A Landau-level droplet of nine bosons at L = 6 with Coulomb repulsion: bounds from pair numbers

Nine bosons in the plane are restricted to one Landau level, with orbitals of angular momentum 0, 1, 2, … and total angular momentum L = 6, which leaves 11 states. A pair of relative angular momentum m (even) has the energy V_m = (2m − 1)!!/(2m)!!, which is 1/r in the lowest level, scaled. Bound the least interaction energy E.

After allowing for any numerical error, bounds are rounded outwards (lower ones down, upper ones up).

The energy is Σ V_m n_m, where n_m ≥ 0 is the mean number of pairs with that m, so conditions on the n_m bound it from below. The m of the 36 pairs sum to 9/2 times the part of L that isn't in the centre of mass, so Σ m n_m ≤ 9·6/2 = 27, a mean m ≤ 3/4. The optimum, on the convex hull of V_m, is n₀ = 22.5 and n₂ = 13.5, with V₀ = 1 and V₂ = 3/8, so E ≥ 22.5·1 + 13.5·(3/8) → 27.562.

The guiding-centre structure factor at wave number √x is a mean square. Averaged over directions, that says S(x) = 4.5 exp(x/2) + Σ n_m L_m(x) ≥ 0, with Laguerre's L_m. That optimum satisfies this at all 19 points tried, so nothing is gained.

From above, the best single configuration, in the orbitals 0⁷ 3² (exponents are occupations), has n₀, n₂, …, n₆ ≈ 24.81, 10.69, 0.19, 0.31 and, from all its unrounded n_m, E ≤ 28.943. Diagonalization gives 22.50, 13.50, 0, 0 and E ≤ 27.563. So the pair bound is already sharp, to within 10⁻⁶ before rounding.

For L = 3 to 8, the best of these methods, rerun at each L, put E in [31.781, 31.782], [30.375, 30.376], [28.968, 28.969], [27.562, 27.563], [26.156, 26.157], [24.750, 24.751]. So it falls strictly on reaching L = 4, 5, 6, 7 and 8, where the lowest state can't be a centre-of-mass excitation.